Delsarte–Yudin and Cohn–Woo three-point bounds for 20 particles on the sphere S¹⁰ with the Coulomb repulsion 1/r

N = 20 classical particles lie on the unit sphere in ℝ¹¹, and r is the chord between two. The energy E sums 1/r over all 190 pairs, and E₀ is its minimum.

Bounds are rounded outwards (lower ones down, upper ones up). The percentages that pairs and triples leave or close come from the printed bounds, and shares of the slack are rounded so that they add up.

With t = x·y = 1 − r²/2, a pair has f(t) = 1/(2 − 2t)^(1/2). The zonal polynomials of S¹⁰ are P₁ = t, P₂ = (11t² − 1)/10, P₃ = (13t³ − 3t)/10, P₄ = (65t⁴ − 26t² + 1)/40, … By the addition theorem, each structure factor S_k = 1 + (1/10) Σ_pairs P_k(t) is a sum of squares. For h = Σ c_k P_k,
E = 200 c₀ − 10 h(1) + Σ_pairs (f − h) + 10 Σ_(k≥1) c_k S_k,
so E₀ ≥ 200 c₀ − 10 h(1) if h ≤ f and c₁, c₂, … ≥ 0.

Where should h touch f? The uniform moments are ⟨t^j⟩ = 0, 1/11, 0, … If S₁ to S_m vanished, a particle's 19 partners would have Σ t^j = 20⟨t^j⟩ − 1 = −1, 9/11, −1, … up to j = m. Rule m, the Gauss or Radau quadrature for these sums, puts w partners at each root t of a polynomial. As f's derivatives are nonnegative, its Hermite interpolant there is an h ≤ f. Each has c_k ≥ 0, and proves E₀ ≥ 10 Σ w f. The last column is the rule's own 1 + Σ w P_(m+1)(t), which no real configuration can make negative. All entries are calculated from the unrounded t and w.
m | polynomial | t (w) | f(t) | lower bound | S_(m+1)
1 | 19t + 1 | −1/19 (19) | 0.6892 | 130.94 | −0.84
2 | (t + 1)(99t + 1) | −1 (0.82), −0.010 (18.18) | 0.5000, 0.7036 | 132.015 | 0.24
At m = 3, 44t² + 55t + 1 has a root outside (−1, 1). Rule 2 has S₄ = 2.3, S₅ = 0.16, S₆ = 1.7, S₇ = 0.20, S₈ = 1.9, and nothing negative up to k = 14, so by duality those degrees add nothing.

For an explicit h of degree 2, round the nodes to −1, 0, 0 (doubled where h is tangent). Calculated unrounded and shown to 5 decimals, f's divided differences are
order 0: 0.5, 0.70711, 0.70711
order 1: 0.20711, 0.35355
order 2: 0.14645
h = 0.5 + 0.20711(t + 1) + 0.14645(t + 1)t
= 0.70711 + 0.35355t + 0.14645t²
= 0.72042 + 0.35355 P₁ + 0.13313 P₂.
Here f − h = (t + 1)t² f⁽³⁾(ξ)/6 ≥ 0, h(1) = 1.2071 and E₀ ≥ 132.01.

Could real particles follow rule 2? Call its shells A, B. The polynomials ℓ_a = Σ ℓ_ak P_k that are 1 on shell a and 0 on the others are −0.0102 − 1.0102 P₁, 1.0102 + 1.0102 P₁. Sums of their products would be uniform averages, so a pair in shell c, at t, would carry 20 Σ ℓ_ak ℓ_bk P_k(t)/n_k − ℓ_a(1)δ_bc − ℓ_b(1)δ_ac triangles with the other sides a and b, where n_k = 1, 11 counts harmonics. The table uses the unrounded t and ℓ.
ab on c | Gram determinant | count
AA on A | −4 | 0.187
AB on A | −1.02 | −0.371
BB on A | −0.0004 | 18.555
AA on B | −1.02 | −0.017
AB on B | −0.0004 | 0.833
BB on B | 1 | 16.351
The count is negative for AB on A and AA on B. The count is positive, although a negative determinant forbids the triangle, for AA on A, BB on A and AB on B.

For three distinct particles x, y, z let u = x·y, v = x·z, p = y·z − uv and q = (1 − u²)(1 − v²). The zonal polynomials of the azimuths about x become Q₀ = 1, Q₁ = p, Q₂ = (10p² − q)/9, Q₃ = (4p³ − pq)/3, Q₄ = (56p⁴ − 24p²q + q²)/33, Q₅ = (224p⁵ − 140p³q + 15pq²)/99, … Averaged over triples, M_k[i, j] = 18⟨u^i v^j Q_k⟩ + ⟨u^(i+j) (1 − u²)^k⟩ is positive semidefinite, by the same addition theorem, and the Gram determinant requires q ≥ p². A semidefinite program adds this up to total degree D, and interval arithmetic verifies its bound.
D | moments | nearest shells t (w) with w > 0.06, uncertified | lower bound | seconds
4 | 10 | −1 (0.8), −0.05 (3.4), −0.0003 (14.8) | 132.0342 | 0.1
6 | 22 | −0.97 (0.9), −0.05 (2.8), 0 (15.3) | 132.0576 | 0.5
8 | 40 | −1 (0.5), −0.97 (0.3), −0.38 (0.5), −0.003 (17.7) | 132.0831 | 1.1
10 | 66 | −1 (0.8), −0.29 (0.8), 0 (17.4) | 132.0840 | 2.3
12 | 101 | −1 (0.8), −0.29 (0.8), 0 (17.4) | no gain | 0.8
14 | 146 | −1 (0.8), −0.29 (0.8), 0 (17.4) | no gain | 3.0

The best of 1000 numerical descents has, numerically, 2 kinds of site (14 + 6). Its pairs lie at t = −1 (×7), −1/2 (×6), 0 (×177), where f = 0.5000, 0.5774, 0.7071. Its verified energy gives 132.0840 ≤ E₀ ≤ 132.1221. Random positions average 140.058, so the correlation energy (the amount that the upper bound saves) is 7.936. Pairs alone leave 1.3% of the correlation energy. Triples close 17.9% of that at D = 4, 39.8% at D = 6, 63.6% at D = 8, 64.4% at D = 10, 64.4% at D = 12 and 64.4% at D = 14, leaving 0.48%.

At D = 6 the gain over pairs (uncertified) falls to 12% without M₁ and 20% without M₂. It stays above 95% without any one of q ≥ p², M₀ and M₃. At D = 10, S₁ to S₄ are 0, 0.019, 0.28, 2.2 in the relaxed optimum (where 0 means under 10⁻⁴) and 0, 0.035, 0.29, 2.1 in the trial. On the trial, the certificate's slack comes from M₂ (92%), pairs off the contacts (7%) and smaller terms (1%). No pair's slack can exceed the gap, so interval bounds on it show that a ground state has every r ≥ 0.63.